Ground-state bootstrap of three planar rotors with chiral coupling

The angles φⱼ have period 2π, and nⱼ = −i ∂/∂φⱼ has no cut-off. H = n₁² + 2n₂² + n₃² + V, with
  V = −2 cos 2φ₁ + 4 sin(φ₁ − φ₃) + 4 sin(φ₁ − φ₂) − 2 cos 2φ₂ − 2 cos 2φ₃.
Bound the ground energy E₀ on both sides.

Bounds are rounded outwards (lower ones down, upper ones up). Gaps and growth factors come from the printed numbers.

The ground state is invariant under (φ₁, φ₂, φ₃) → (−φ₁, −φ₂ + π, −φ₃ + π) and (φ₁, φ₂, φ₃) → (φ₁ + π, φ₂ + π, φ₃ + π). For an angle θ, write i[H, θ] = 2κm with [θ, m] = i, and V′ = i[m, V]. The stationarity of m sin tθ is the recursion 2κt⟨m cos tθ m⟩ = ⟨V′ sin tθ⟩ − ½κt³⟨cos tθ⟩. For instance, at t = 1:
  θ = 2φ₁: κ = 4, m = 0.5n₁, V′ = 2 sin 2φ₁ + 2 cos(φ₁ − φ₃) + 2 cos(φ₁ − φ₂)
    ⟨m cos θ m⟩ = 0.125 − 0.25⟨cos 2φ₁⟩ + 0.125⟨sin(φ₁ + φ₂)⟩ + 0.125⟨sin(φ₁ + φ₃)⟩ − 0.125⟨cos 4φ₁⟩ + 0.125⟨sin(3φ₁ − φ₃)⟩ + 0.125⟨sin(3φ₁ − φ₂)⟩
  θ = φ₁ − φ₃: κ = 2, m = 0.5n₁ − 0.5n₃, V′ = 2 sin 2φ₁ + 4 cos(φ₁ − φ₃) + 2 cos(φ₁ − φ₂) − 2 sin 2φ₃
    ⟨m cos θ m⟩ = 0.5⟨cos(φ₁ + φ₃)⟩ − 0.25⟨cos(φ₁ − φ₃)⟩ + 0.25⟨sin(φ₂ − φ₃)⟩ − 0.25⟨cos(3φ₁ − φ₃)⟩ + 0.5⟨sin(2φ₁ − 2φ₃)⟩ + 0.25⟨sin(2φ₁ − φ₂ − φ₃)⟩ − 0.25⟨cos(φ₁ − 3φ₃)⟩
  θ = φ₁ − φ₂: κ = 3, m = (n₁ − 2n₂)/3, V′ = (4 sin 2φ₁ + 4 cos(φ₁ − φ₃) + 12 cos(φ₁ − φ₂) − 8 sin 2φ₂)/3
    ⟨m cos θ m⟩ = (12⟨cos(φ₁ + φ₂)⟩ − 9⟨cos(φ₁ − φ₂)⟩ − 4⟨sin(φ₂ − φ₃)⟩ − 4⟨cos(3φ₁ − φ₂)⟩ + 4⟨sin(2φ₁ − φ₂ − φ₃)⟩ + 12⟨sin(2φ₁ − 2φ₂)⟩ − 8⟨cos(φ₁ − 3φ₂)⟩)/36

For a real periodic F, H is the local energy ε = (H exp F)/exp F plus a positive form in the operators ∂ⱼ − ∂ⱼF. Take
  F = 0.2 cos 2φ₁ − 0.7 sin(φ₁ − φ₃) − 0.5 sin(φ₁ − φ₂) + 0.2 cos 2φ₂ + 0.3 cos 2φ₃
  ∂₁F = −0.4 sin 2φ₁ − 0.7 cos(φ₁ − φ₃) − 0.5 cos(φ₁ − φ₂)
  ∂₂F = 0.5 cos(φ₁ − φ₂) − 0.4 sin 2φ₂
  ∂₃F = 0.7 cos(φ₁ − φ₃) − 0.6 sin 2φ₃
  ε = −1.285 − 1.2 cos 2φ₁ + 0.2 sin(φ₁ + φ₂) + 0.14 sin(φ₁ + φ₃) + 2.6 sin(φ₁ − φ₃) + 2.5 sin(φ₁ − φ₂) − 0.4 cos 2φ₂ − 0.35 cos(φ₂ − φ₃) − 0.8 cos 2φ₃ + 0.08 cos 4φ₁ − 0.28 sin(3φ₁ − φ₃) − 0.2 sin(3φ₁ − φ₂) − 0.49 cos(2φ₁ − 2φ₃) − 0.35 cos(2φ₁ − φ₂ − φ₃) − 0.375 cos(2φ₁ − 2φ₂) − 0.42 sin(φ₁ − 3φ₃) − 0.4 sin(φ₁ − 3φ₂) + 0.16 cos 4φ₂ + 0.18 cos 4φ₃
A sum of squares proves ε ≥ −6, so E₀ ≥ −6.

At level L, an operator O combines products of up to L of V's exponentials, and of up to L − 1 with one nⱼ. Every state has ⟨O†O⟩ ≥ 0, and the ground state is stationary and has ⟨O†[H, O]⟩ ≥ 0 too. The least and greatest ⟨H⟩ that they allow bound E₀, by exactly checked semidefinite duals. The gap is from the lower bound to the best trial energy, relative to the energy gained from V, −E₀ ≈ 4.66.

L | operators | lower, from ⟨O†O⟩ alone | lower | upper | gap | seconds
1 | 14 | −5.59 | −5.26 | none | 0.13 | 0.1
2 | 86 | −4.729 | −4.686 | −1.21 | 0.0060 | 34

Trial states give E₀ ≤ −3.99 (a product state) and E₀ ≤ −4.658 (all |nⱼ| ≤ 9). With constraints left out at level 2:

restriction | lower | distance from the best trial energy grows by
no product of two exponentials | −4.80 | ×5.1
no new operator uses φ₁ − φ₂ | −4.77 | ×4.0
no new operator uses 2φ₂ | −4.727 | ×2.5

The constraints bound other means too. The last two columns are uncertified.

mean of | certified at level 2, with ⟨H⟩ ≤ the trial energy | an optimum of ⟨O†O⟩ ≥ 0 at level 1 | product state
sin(φ₁ − φ₂) | [−0.694, −0.650] | −0.67 | −0.62
sin(φ₁ − φ₃) | [−0.727, −0.693] | −0.71 | −0.67
cos 2φ₁ | [−0.08, 0.07] | 0.0061 | −0.18
cos 2φ₂ | [0.221, 0.319] | 0.41 | 0.39

Second-order perturbation theory gives −7.92, which is provably too low. The harmonic approximation min V + ½Σω, with min V ≈ −10.392 and ω ≈ 2.73, 4.89, 6.70, gives −3.232, which is provably too high.